The occupation of 5π in CuCN from energy bounds alone

CuCN is linear, in the order Cu–C–N along z. It has Cu–C = 1.84 Å and C–N = 1.17 Å. Ĥ is the Coulomb Hamiltonian of 8 electrons (34 more are frozen) in 8 orbitals: 10σ² 11σ² 4π⁴ of Hartree–Fock (RHF) in def2-TZVP, and the span of their 4 most occupied MP2 natural virtuals. Its rounded integrals define a finite-basis problem, not the continuum one. Energies are in mEh, with totals counted from E(RHF) = −1731.275 Eh. The Fock levels are 10σ −531 (60% on N), 11σ −444, 4π −411 (54% on N), 5π 372 (54% on C), 12σ 531 and 13σ 1135. Percentages are uncertified weights of orbitals on atoms and, below, of vectors in excitations i → a of the RHF determinant (only the largest are listed).

ψ is the lowest of 492 ¹A₁ states (in C₂v), and A is the occupation of 5π, the number of electrons in that shell. Operators are projected on these states. Enclose ⟨A⟩ in ψ from the concavity of the lowest energy of Ĥ + λA, using a sharp floor under the second level and these trial states, found anew at each λ in fixed orbitals: configuration interaction with at most a given number of unpaired electrons, the seniority. Bounds are rounded outwards. Widths are taken from the printed bounds; other table entries, intermediate steps and diagnostics use unrounded values.

As exceptions, the worked example's bounds on ⟨A⟩, its δ, each λ* and ratios quoted in the text come from the printed numbers. The Ritz bound U is rounded up, and Temple's L down.

The RHF value is 0. A's spectrum lies between A₋ = 0 and A₊ = 4. With ψ as a trial state, the lowest ¹A₁ level of Ĥ + λA obeys E₀(λ) ≤ E₀(0) + λ⟨A⟩. So ⟨A⟩ is enclosed by a Ritz bound U ≥ E₀(0) and Temple's L = E − σ²/(β − E) ≤ E₀(±λ), where E and σ are a trial state's mean energy and spread. β is the second level (at λ = 0, 98% 4π → 5π) rounded down, and is proved by an untimed Cholesky factorization after lifting the lowest state. λ is in mEh.

Seniority 4 (398 functions) has U = −104.46. At λ = 200, L = −87.289 − 34.455²/(510 + 87.289) ≈ −89.28, so ⟨A⟩ ≥ (−89.28 + 104.46)/200 ≈ 0.075. At λ = −100, L = −117.643 − 36.094²/(203 + 117.643) ≈ −121.71, so ⟨A⟩ ≤ (−104.46 + 121.71)/100 ≈ 0.173.
λ | E | σ | β | L | ⟨A⟩
−500 | −469.98 | 72.4 | −389 | −534.70 | ≤ 0.861
−200 | −137.43 | 36.3 | 99 | −143.01 | ≤ 0.193
−100 | −117.64 | 36.1 | 203 | −121.71 | ≤ 0.173
−50 | −110.49 | 35.9 | 255 | −114.02 | ≤ 0.192
0 | −104.47 | 35.7 | 306 | −107.58 | –
50 | −99.30 | 35.4 | 357 | −102.06 | ≥ 0.048
100 | −94.80 | 35.1 | 408 | −97.26 | ≥ 0.072
200 | −87.29 | 34.5 | 510 | −89.28 | ≥ 0.075
500 | −71.95 | 32.3 | 650 | −73.41 | ≥ 0.062
1000 | −57.51 | 29.2 | 667 | −58.69 | ≥ 0.045

Summed over excited states, the uncertified curvature −E₀″(0) is χ = 2×0.141²/684 (94% 4π² → 5π²) + 2×0.0681²/862 (88% 4π² → 5π²) + 2×0.0854²/937 (55% 11σ² → 5π²) + 2×0.318²/1219 (62% 4π² → 5π²) + … ≈ 0.000339. If the uncertainty δ = U − L(0) = 3.12 and χ stayed constant, ±λ would give a width of 2δ/λ + χλ, which is least, 0.092, at λ* = √(6.24/0.000339) ≈ 140. Of the actual 0.098, rounding aside, about 48% comes from curvature, 47% from the errors of L and the rest from the error of U.

For each trial space, trying round λ in a range set by λ*, the excitation gap and A's spread, and with the width in units of 0.111, the distance from RHF's 0 to the uncertified true 0.111:
trial | dimension | ms each | δ | λ* | best λ tried | lower | upper | width
RHF | 1 | <0.1 | 630 | 1900 | 2000, −100 | A₋ | A₊ | 36
seniority 0 | 70 | 0.4 | 240 | 1200 | 2000, −200 | A₋ | 1.8 | 16
seniority 2 | 230 | 2 | 200 | 1100 | 2000, −500 | A₋ | 1.3 | 12
seniority 4 | 398 | 6 | 3.1 | 140 | 200, −100 | 0.075 | 0.173 | 0.88
seniority 6 | 478 | 10 | 0.84 | 70 | 100, −50 | 0.090 | 0.140 | 0.45

From seniority 4 to seniority 6, δ shrinks 3.7-fold and the width 2.0-fold. The largest changes of occupation from RHF are 10σ −0.012, 11σ −0.011, 4π −0.108, 5π +0.111 and 13σ +0.013 (uncertified).

Varying Cu–C, with new orbitals but λ kept near its best value above, seniority 6 gives:
Cu–C | RHF value | β − U | δ | λ | lower | upper
1.60 Å | 0 | 398 | 0.91 | 100, −50 | 0.089 | 0.141
1.84 Å | 0 | 411 | 0.84 | 100, −50 | 0.090 | 0.140
2.00 Å | 0 | 414 | 0.90 | 100, −50 | 0.090 | 0.143
2.20 Å | 0 | 414 | 1.3 | ±100 | 0.088 | 0.151